Josephson array with an opposing second harmonic on the simple cubic lattice: moment bootstrap

On the infinite simple cubic lattice, each site has a phase θ and an integer charge n = −i∂/∂θ. A site has 6 neighbours. With θ_ij = θ_i − θ_j,
H = ½ Σ n_i² − (1/8) Σ_⟨ij⟩ cos θ_ij + (1/16) Σ_⟨ij⟩ cos 2θ_ij.
Bound the ground-state energy per site, e.

Bounds and proved ranges are rounded outwards (lower ends down, upper ends up). Gaps come from the rounded bounds.

A first lower bound is an uncertainty relation. Let C + iS = (1/8) Σ_j exp i(θ − θ_j) around a site, so that C² + S² ≤ 9/16. For A = n − i(2/3)S, A†A ≥ 0 reads n² ≥ (2/3)C − (4/9)S². Bounding each cos 2θ_ij by ±1, a site's energy is at least ½n² − ½C − 3/16 ≥ (2/9)C² − (1/6)C − 5/16, so e ≥ −11/32.

Trial states give the upper bounds −0.0210 from a mean-field product with |⟨exp iθ⟩| = 0.54; −0.0239 from a product of clusters of 4 sites.

The bootstrap works with the moments of a large periodic lattice's ground state, which stays a ground state when averaged over the space group, complex conjugation, the global phase and (θ, n) → (−θ, −n). Let 1 be a neighbour of site 0, with a prime for another such neighbour, and average over the choices. Products are Weyl-ordered. Then
e = ½⟨n²⟩ − (3/8)⟨cos(θ₀ − θ₁)⟩ + (3/16)⟨cos(2θ₀ − 2θ₁)⟩.
Minimizing this under constraints that the ground state obeys gives a lower bound. For any operators O, the matrix ⟨O†O′⟩ is positive (positivity), and ⟨[H, O]⟩ = 0 (stationarity). As no O can lower the energy, the matrix G(O, O′) = ½⟨O†[H, O′] + O′†[H, O]⟩ is positive too (stability). For example,
⟨[H, n₀ exp i(θ₀ − θ₁)]⟩ = −1/16 + (1/16)⟨cos(θ₀ − θ₁)⟩ − (5/16)⟨cos(θ₁ − θ₁′)⟩ − ⟨n₀n₁ cos(θ₀ − θ₁)⟩ + ⟨n₀² cos(θ₀ − θ₁)⟩ + (1/16)⟨cos(2θ₀ − 2θ₁)⟩ − (1/16)⟨cos(3θ₀ − 3θ₁)⟩ + (5/16)⟨cos(θ₀ + θ₁ − 2θ₁′)⟩ + (5/16)⟨cos(2θ₀ − θ₁ − θ₁′)⟩ − (5/16)⟨cos(3θ₀ − θ₁ − 2θ₁′)⟩ = 0
G(n, n) = (3/8)⟨cos(θ₀ − θ₁)⟩ − ¾⟨cos(2θ₀ − 2θ₁)⟩
G(exp(iθ), exp(iθ)) = 1/2
G(n exp(iθ), n exp(iθ)) = 1/8 + (3/2)⟨n²⟩ + (3/8)⟨cos(θ₀ − θ₁)⟩ − ¾⟨cos(2θ₀ − 2θ₁)⟩
G(exp(iθ), n exp(iθ)) = 1/4 + ⟨n²⟩

The first rung is positivity for the operators 1, n₀, and n_j and exp ±iθ_0j for the 6 neighbours j of site 0. Later rungs add stationarity and stability, which grow with the moments in use, and these groups of operators (not counting any that the first rung has):
phases (50 operators): exp iθ, exp 2iθ within two steps
far (78 operators): n and exp iθ_ij on bonds with an end within one step
two-step (66 operators): exp iθ_ik for two-step paths ijk that contain site 0
doubles (102 operators): exp 2iθ_ij on bonds at site 0, and exp ±i(θ_ji + θ_jk) for paths ijk that contain site 0
kicks (38 operators): exp iθ_i times 1, n_i, n_j or exp iθ_ij on the same bonds
currents (24 operators): n_i exp ±iθ_ij there
Each dual certificate is checked in interval arithmetic. Its residual is controlled by a priori bounds from ⟨n²⟩ ≤ 1.2, which holds because e is at most the energy of n = 0.

Each row keeps the earlier constraints. Where there was a choice, the first column shows the gap that each candidate would leave, and the best was taken. Gaps to −0.0239 are relative to the best trial state's gain over the state n = 0, which is 0.0239.
gap if added | added | moments | largest matrix | e ≥ | gap | seconds (other candidates excluded)
– | first rung | 10 | 20 | −0.2451 | 926% | 0.02
phases 926%, far 918%, two-step 870%, doubles 295%, kicks 233%, currents 247%, stationarity 926%, stability 926% | kicks | 29 | 38 | −0.0795 | 233% | 0.03
phases 210%, far 233%, two-step 221%, doubles 233%, currents 228%, stationarity 195%, stability 226% | stationarity | 29 | 38 | −0.0705 | 195% | 0.04
phases 180%, far 195%, two-step 184%, doubles 195%, currents 194%, stability 195% | phases | 51 | 56 | −0.0669 | 180% | 0.05
far 180%, two-step 173%, doubles 180%, currents 180%, stability 180% | two-step | 84 | 86 | −0.0653 | 173% | 0.1
far 170%, doubles 172%, currents 163%, stability 172% | currents | 92 | 110 | −0.0629 | 163% | 0.2
far 158%, doubles 133%, stability 153% | doubles | 244 | 212 | −0.0556 | 133% | 1
far 122%, stability 115% | stability | 648 | 212 | −0.0513 | 115% | 4
– | far | 949 | 290 | −0.0500 | 109% | 12
The last rung has 43 stationarity equations. Its gap is 148% without doubles, 143% without currents, 127% without two-step, 122% without stability, 122% without stationarity, 115% without far and still 109% without kicks or without phases.

Some optimal moments of the first and last rungs follow. They are uncertified, and quantities at an optimum use their unrounded values. Extremizing a moment on the last rung, with the energy held below the best trial state's, proves a range for it. A dash marks a first-rung moment that isn't in e, or a range that wasn't calculated.
moment | first rung | last rung | proved range
⟨n²⟩ | 0.04 | 0.17 | 0.02 to 0.31
⟨cos(θ₀ − θ₁)⟩ | 0.30 | 0.36 | 0.09 to 0.48
⟨n₀n₁⟩ | – | −0.02 | −0.10 to 0.04
⟨cos(2θ₀ − 2θ₁)⟩ | −0.824 | −0.003 | –
At the last optimum, G(exp(iθ), n exp(iθ))² ≤ G(exp(iθ), exp(iθ)) G(n exp(iθ), n exp(iθ)) reads 0.420² ≤ 0.500 × 0.517. In all, −0.0500 ≤ e ≤ −0.0239. Fitted to the last rung's moments, the operator A ≈ n₀ − 0.15i Σ_j sin θ_0j + 0.041i Σ_j sin 2θ_0j has ⟨A†A⟩ = 0.0050 before rounding, against 0.17 for its first term alone, so its square is a nearly tight constraint.

With kicks, stationarity, phases, two-step and currents added, at other Josephson couplings:
factor | e ≥ | trial state's e | ⟨n²⟩
1/4 | −0.0025 | −0.0005 | 0.00009 to 0.026
1/2 | −0.0111 | −0.0020 | 0.0003 to 0.14
2 | −0.233 | −0.176 | 0.18 to 0.51
4 | −0.633 | −0.564 | 0.34 to 0.69